A rotating quantum dot: 4 spin-polarized electrons with angular momentum 7 at coupling 2

In the 2D continuum and in oscillator units, 4 spin-polarized electrons have H = Σ (pᵢ² + rᵢ²)/2 + Σ 2/rᵢⱼ, with six pairs. Bound the lowest energy E with total angular momentum 7.

Final and intermediate bounds are rounded outwards (lower ones down, upper ones up), with their coefficients rounded in the safe direction. Gaps come from the printed bounds.

1. No repulsion. Angular momentum 7 takes at least 7 quanta, so E ≥ 7 + 4 = 11.

2. A tangent. 1/r is convex in r², so 1/r ≥ 3/(2d) − r²/(2d³) for any d > 0, which leaves a solvable oscillator. The sum of rᵢⱼ² is the particle number times the sum of squared distances from the centre of mass, so only the relative modes soften, to a frequency Ω. Here Ω² = 1 − 8/d³ and the constant is 18/d. The 7 quanta cost 1 each in the centre of mass and Ω < 1 otherwise, so with zero-point motion the oscillators give at least 1 + 10Ω. At and near the optimized d:
d = 2.6: Ω = √(1 − 8/2.6³) ≥ 0.7381 and E ≥ 1 + 10·0.7381 + 18/2.6 ≥ 15.304
d = 2.9: Ω = √(1 − 8/2.9³) ≥ 0.8197 and E ≥ 1 + 10·0.8197 + 18/2.9 ≥ 15.403
d = 3.6: Ω = √(1 − 8/3.6³) ≥ 0.9102 and E ≥ 1 + 10·0.9102 + 18/3.6 = 15.102

3. A determinant. Fill the unit oscillator's orbitals, labelled by right and left circular quanta: (0,0) (1,0) (2,0) (4,0) for all spins parallel. The pair distribution follows from the form factors ⟨a|e^(ik·r)|b⟩, quoted without e^(−x/2), where x = k²/2. Each mode contributes the Laguerre polynomial Lₙ(y) on the diagonal, and the squared modulus (m!/n!)y^(n−m)[Lₘ^(n−m)(y)]² between m < n quanta, with y = x/2. The squared form factors between different orbitals are x/2 for (0,0)(1,0); x²/8 for (0,0)(2,0); x⁴/384 for (0,0)(4,0); x − x²/2 + x³/16 for (1,0)(2,0); x³/12 − x⁴/48 + x⁵/768 for (1,0)(4,0); 3x²/4 − x³/2 + 11x⁴/96 − x⁵/96 + x⁶/3072 for (2,0)(4,0).
The diagonal form factors sum to 4 − 7x/2 + 7x²/8 − x³/12 + x⁴/384, whose square is 16 − 28x + 77x²/4 − 163x³/24 + 263x⁴/192 − 21x⁵/128 + 53x⁶/4608 − x⁷/2304 + x⁸/147456.
Exchange removes the sum of all squared moduli, 4 − 4x + 31x²/4 − 33x³/8 + 71x⁴/64 − 59x⁵/384 + 53x⁶/4608 − x⁷/2304 + x⁸/147456.
Halving the rest, Σ⟨e^(ik·rᵢⱼ)⟩ = (6 − 12x + 23x²/4 − 4x³/3 + 25x⁴/192 − x⁵/192)e^(−x). By Fourier transformation, xʲe^(−x) adds to ⟨rˢ⟩ the Gaussian's value times (−s/2)(1 − s/2)…(j − 1 − s/2).
In Σ⟨1/rᵢⱼ⟩ the powers of x count as 1, 1/2, 3/4, 15/8, … times √(π/2), which gives (6 − 6 + 69/16 − 5/2 + 875/1024 − 315/2048)·√(π/2) ≤ 3.1499.
Its centre of mass isn't in the ground state, so the determinant is kept whole, with the oscillator energy 11, half of it kinetic.

4. The upper bound. Stretching that state by t gives ⟨H⟩ ≤ 11/(2t²) + 11t²/2 + 6.2998/t. At t = 1.13, E ≤ 16.906.

Result: 15.403 ≤ E ≤ 16.906. The gap is 25.4% of the trial energy's rise above step 1, 5.906.

The single tangent and the same determinant at other couplings, with gaps relative to the upper bound's rise above 11:
Coupling 0.4: 11.9189 ≤ 1 + 10·√(1 − 1.6/2.64³) + 3.6/2.64 ≤ E ≤ (11/2)(1.03² + 1/1.03²) + 1.25996/1.03 ≤ 12.2425, a gap of 26.0%
Coupling 1.2: 13.6976 ≤ 1 + 10·√(1 − 4.8/2.76³) + 10.8/2.76 ≤ E ≤ (11/2)(1.08² + 1/1.08²) + 3.77988/1.08 ≤ 14.6305, a gap of 25.7%
Coupling 3: 17.453 ≤ 1 + 10·√(1 − 12/3³) + 27/3 ≤ E ≤ (11/2)(1.2² + 1/1.2²) + 9.4497/1.2 ≤ 19.615, a gap of 25.1%
Coupling 5: 21.304 ≤ 1 + 10·√(1 − 20/3.2³) + 45/3.2 ≤ E ≤ (11/2)(1.3² + 1/1.3²) + 15.7495/1.3 ≤ 24.665, a gap of 24.6%
Coupling 10: 29.910 ≤ 1 + 10·√(1 − 40/3.7³) + 90/3.7 ≤ E ≤ (11/2)(1.52² + 1/1.52²) + 31.499/1.52 ≤ 35.811, a gap of 23.8%

Second case. 4 electrons (3 up, 1 down) have H = Σ (pᵢ² + rᵢ²)/2 + Σ 2/rᵢⱼ, with six pairs.

1. No repulsion. As in the last case.

2. A tangent. As in the last case.

3. A determinant. Fill the unit oscillator's orbitals, labelled by right and left circular quanta: (0,0) (1,0) (2,0) for spin up; (4,0) for spin down. The squared form factors between different orbitals are x/2 for (0,0)(1,0); x²/8 for (0,0)(2,0); x − x²/2 + x³/16 for (1,0)(2,0).
The diagonal form factors sum to 4 − 7x/2 + 7x²/8 − x³/12 + x⁴/384, whose square is 16 − 28x + 77x²/4 − 163x³/24 + 263x⁴/192 − 21x⁵/128 + 53x⁶/4608 − x⁷/2304 + x⁸/147456.
Exchange removes the sum of all squared moduli, 3 + 3x²/4 − x³/8 + x⁴/64 (spin up) and 1 − 4x + 11x²/2 − 19x³/6 + 173x⁴/192 − 13x⁵/96 + 25x⁶/2304 − x⁷/2304 + x⁸/147456 (spin down).
Halving the rest, Σ⟨e^(ik·rᵢⱼ)⟩ = (6 − 12x + 13x²/2 − 7x³/4 + 29x⁴/128 − 11x⁵/768 + x⁶/3072)e^(−x).
In Σ⟨1/rᵢⱼ⟩ the powers of x count as 1, 1/2, 3/4, 15/8, … times √(π/2), which gives (6 − 6 + 39/8 − 105/32 + 3045/2048 − 3465/8192 + 3465/65536)·√(π/2) ≤ 3.3971.
Its centre of mass isn't in the ground state, so the determinant is kept whole, with the oscillator energy 11, half of it kinetic.

4. The upper bound. Stretching that state by t gives ⟨H⟩ ≤ 11/(2t²) + 11t²/2 + 6.7942/t. At t = 1.14, E ≤ 17.340.

Result: 15.403 ≤ E ≤ 17.340. The gap is 30.6% of the trial energy's rise above step 1, 6.34.

The single tangent and the same determinant at other couplings, with gaps relative to the upper bound's rise above 11:
Coupling 0.4: 11.9189 ≤ 1 + 10·√(1 − 1.6/2.64³) + 3.6/2.64 ≤ E ≤ (11/2)(1.03² + 1/1.03²) + 1.35884/1.03 ≤ 12.3385, a gap of 31.3%
Coupling 1.2: 13.6976 ≤ 1 + 10·√(1 − 4.8/2.76³) + 10.8/2.76 ≤ E ≤ (11/2)(1.09² + 1/1.09²) + 4.07652/1.09 ≤ 14.9038, a gap of 30.9%
Coupling 3: 17.453 ≤ 1 + 10·√(1 − 12/3³) + 27/3 ≤ E ≤ (11/2)(1.2² + 1/1.2²) + 10.1913/1.2 ≤ 20.233, a gap of 30.1%
Coupling 5: 21.304 ≤ 1 + 10·√(1 − 20/3.2³) + 45/3.2 ≤ E ≤ (11/2)(1.32² + 1/1.32²) + 16.9855/1.32 ≤ 25.608, a gap of 29.5%
Coupling 10: 29.910 ≤ 1 + 10·√(1 − 40/3.7³) + 90/3.7 ≤ E ≤ (11/2)(1.55² + 1/1.55²) + 33.971/1.55 ≤ 37.420, a gap of 28.4%

Those upper bounds use this case's own determinant. H doesn't involve spin, so every level of the more polarized first case also occurs here, and its upper bounds carry over. At coupling 2 that improves 17.340 to E ≤ 16.906.

Third case. 4 electrons (2 up, 2 down) have H = Σ (pᵢ² + rᵢ²)/2 + Σ 2/rᵢⱼ, with six pairs.

1. No repulsion. As in the last case.

2. A tangent. As in the last case.

3. A determinant. Fill the unit oscillator's orbitals, labelled by right and left circular quanta: (0,0) (1,0) for spin up; (2,0) (4,0) for spin down. The squared form factors between different orbitals are x/2 for (0,0)(1,0); 3x²/4 − x³/2 + 11x⁴/96 − x⁵/96 + x⁶/3072 for (2,0)(4,0).
The diagonal form factors sum to 4 − 7x/2 + 7x²/8 − x³/12 + x⁴/384, whose square is 16 − 28x + 77x²/4 − 163x³/24 + 263x⁴/192 − 21x⁵/128 + 53x⁶/4608 − x⁷/2304 + x⁸/147456.
Exchange removes the sum of all squared moduli, 2 + x²/4 (spin up) and 2 − 6x + 33x²/4 − 53x³/12 + 55x⁴/48 − 5x⁵/32 + 53x⁶/4608 − x⁷/2304 + x⁸/147456 (spin down).
Halving the rest, Σ⟨e^(ik·rᵢⱼ)⟩ = (6 − 11x + 43x²/8 − 19x³/16 + 43x⁴/384 − x⁵/256)e^(−x).
In Σ⟨1/rᵢⱼ⟩ the powers of x count as 1, 1/2, 3/4, 15/8, … times √(π/2), which gives (6 − 11/2 + 129/32 − 285/128 + 1505/2048 − 945/8192)·√(π/2) ≤ 3.6650.
Its centre of mass isn't in the ground state, so the determinant is kept whole, with the oscillator energy 11, half of it kinetic.

4. The upper bound. Stretching that state by t gives ⟨H⟩ ≤ 11/(2t²) + 11t²/2 + 7.33/t. At t = 1.15, E ≤ 17.807.

Result: 15.403 ≤ E ≤ 17.807. The gap is 35.3% of the trial energy's rise above step 1, 6.807.

The single tangent and the same determinant at other couplings, with gaps relative to the upper bound's rise above 11:
Coupling 0.4: 11.9189 ≤ 1 + 10·√(1 − 1.6/2.64³) + 3.6/2.64 ≤ E ≤ (11/2)(1.03² + 1/1.03²) + 1.466/1.03 ≤ 12.4426, a gap of 36.3%
Coupling 1.2: 13.6976 ≤ 1 + 10·√(1 − 4.8/2.76³) + 10.8/2.76 ≤ E ≤ (11/2)(1.1² + 1/1.1²) + 4.398/1.1 ≤ 15.1987, a gap of 35.8%
Coupling 3: 17.453 ≤ 1 + 10·√(1 − 12/3³) + 27/3 ≤ E ≤ (11/2)(1.22² + 1/1.22²) + 10.995/1.22 ≤ 20.894, a gap of 34.8%
Coupling 5: 21.304 ≤ 1 + 10·√(1 − 20/3.2³) + 45/3.2 ≤ E ≤ (11/2)(1.34² + 1/1.34²) + 18.325/1.34 ≤ 26.615, a gap of 34.0%
Coupling 10: 29.910 ≤ 1 + 10·√(1 − 40/3.7³) + 90/3.7 ≤ E ≤ (11/2)(1.6² + 1/1.6²) + 36.65/1.6 ≤ 39.135, a gap of 32.8%

Those upper bounds use this case's own determinant. H doesn't involve spin, so every level of the more polarized first case also occurs here, and its upper bounds carry over. At coupling 2 that improves 17.807 to E ≤ 16.906.